Jaynes–Cummings–Hubbard model on the hyperkagome lattice at filling 1

Each site of the infinite hyperkagome lattice (corner-sharing triangles in three dimensions) holds any number of photons a, and one two-level atom with lowering operator σ, so that n = a†a + σ†σ counts excitations. A site has 4 neighbours.
H = −Σ_⟨ij⟩ K_ij + Σ u_i, with K_ij = a_i†a_j + h.c. and u = −12(a†σ + σ†a).
Bound e, the lowest energy per site at mean density ⟨n⟩ = 1.

Bounds and percentage ranges are rounded outwards (lower ends down, upper ends up). Gaps and other percentages come from the printed numbers.

Anderson's bound writes H as a sum of overlapping cluster Hamiltonians h, each at least its lowest level. A chemical potential handles the density: replacing u by v = u + 10n shifts e by 10. Each h conserves N = Σ n, so small N can be diagonalized (levels at or near the minimum are rounded down, to certified floors). For the tail of large N, h is bounded by a sum of one-site floors, since ±K_ij ≤ n_i + n_j, and a tangent to the lower polariton, −12√n, gives u ≥ −9 − 4n.
A bond has h = −K₁₂ + ¼(v₁ + v₂). On |σ, σ⟩, |a, σ⟩, |a, a⟩, |aσ, 0⟩, |a², 0⟩ (symmetrized) it is [5, −3√2, 0, 0, 0; −3√2, 5, −3√2, −1, 0; 0, −3√2, 5, 0, −2; 0, −1, 0, 5, −3√2; 0, 0, −2, −3√2, 5]. For N = 0…5 the lowest levels are 0, −1.041, −1.6539, −1.58, −1.258, −0.786. For whole n the floor is 0.5n − 2.25 ≥ 0.49n − 2.25 on each end, so h ≥ 0.49N − 4.5, which is at least −1.56 from N = 6 on. So e ≥ −10 + 2 × (−1.6539) ≥ −13.308.

For the star of bonds around a site, let h be 0.58u + 6.16n at the centre, plus the mean of 0.42u + 4.9n − 2K over its 4 neighbours. For N = 0…8 the lowest levels are 0, −1.109, −1.463, −1.705, −1.848, −1.8804, −1.766, −1.552, −1.267, and none is below −0.928 from there to N = 23. For whole n the floor is 1.84n − 5.22 ≥ 0.3n − 5.22 on the centre and 0.305n − 0.945 ≥ 0.3n − 0.945 on each of 4 tips, so h ≥ 0.3N − 9, which is at least −1.8 from N = 24 on. The stars add up to H with u replaced by u + 11.06n, so e ≥ −11.06 − 1.8804 ≥ −12.941.

Trial states bound e from above. The best Gutzwiller product of one-site states that was found has probabilities P(0), P(1), … ≈ 0.188, 0.641, 0.154, 0.016, 0.001, <0.001, … with |⟨a⟩| = 0.73 and |⟨σ⟩| = 0.42. From its unrounded amplitudes, on-site energy −10.597 and hopping −2.132 give e ≤ −12.729. Products of clusters of 2 sites, holding 1/4 of the bonds, give −12.741. Those of 3 sites, holding 1/2 of the bonds, give −12.759.

In the table, a cluster's bonds first have equal weights within a class, each with its share of its ends. Then each u, n and bond gets its own weight. The chemical potential is optimized for every entry. Sectors up to the listed N are certified one by one, on symmetric states, which hold the lowest level by Perron–Frobenius. A star's rim is the bonds among its tips. Gaps from the reweighted bounds to −12.759 are relative to T = 2.11, the size of the hopping energy in the cluster product.
clusters | sites | N ≤ | states in the largest sector | e ≥ (equal) | e ≥ (reweighted) | gap | seconds
bonds | 2 | 18 | 37 | −13.308 | −13.308 | 26% | 0.06
pairs of adjacent bonds | 3 | 10 | 211 | −13.117 | −13.104 | 16% | 0.3
triangles | 3 | 10 | 77 | −13.098 | −13.098 | 16% | 0.1
stars | 5 | 23 | 20084 | −12.950 | −12.941 | 8.6% | 5
stars with their rims | 5 | 23 | 51368 | −12.969 | −12.941 | 8.6% | 22

Once averaged over the lattice's symmetries, a state has the same ⟨n⟩, ⟨u⟩ and ⟨K⟩ throughout each class, and reweighting exploits that. The optimum of the equally weighted stars with their rims has these uncertified averages:
part | averages | its best share of the class's u or K
α: 1 site of degree 4 | ⟨n⟩ = 1.00, ⟨u⟩ = −10.82 | 0.57
β: 4 sites of degree 2 | ⟨n⟩ = 1.00, ⟨u⟩ = −10.95 | 0.43
4 bonds α–β | ⟨K⟩ = 1.02 | 0.98
2 bonds β–β | ⟨K⟩ = 1.06 | 0.02
After reweighting, ⟨u⟩ = −10.84 on sites and ⟨K⟩ = 1.05 on bonds. Leaving the weights of n, of u or of the bonds unoptimized gives −12.965, −12.967 or −12.966. With all weights free, also making equivalent sites agree on every P(n) up to n = 4 gives −12.939. At the reweighted optimum (−12.941) the 5-site cluster has N = 5, and P(n) ≈ 0.156, 0.697, 0.138, 0.009, <0.001, … on a site of degree 4, against 0.181, 0.653, 0.151, 0.014, 0.001, <0.001, … in the cluster product. Thus −12.939 ≤ e ≤ −12.759, and the Gutzwiller bound is too high by 1.4% to 10% of T.

With the hopping scaled by s, using reweighted triangles:
s | e ≥ | Gutzwiller e ≤
1/4 | −12.060 | −12.000
1/2 | −12.263 | −12.002
3/4 | −12.619 | −12.257
5/4 | −13.661 | −13.303
3/2 | −14.281 | −13.937
2 | −15.632 | −15.317
As e is concave in s, the true hopping energy at s = 1 is at least (−15.632 + 12.759)/1 = −2.873 and at most (−12.759 + 12.263)/0.5 = −0.992.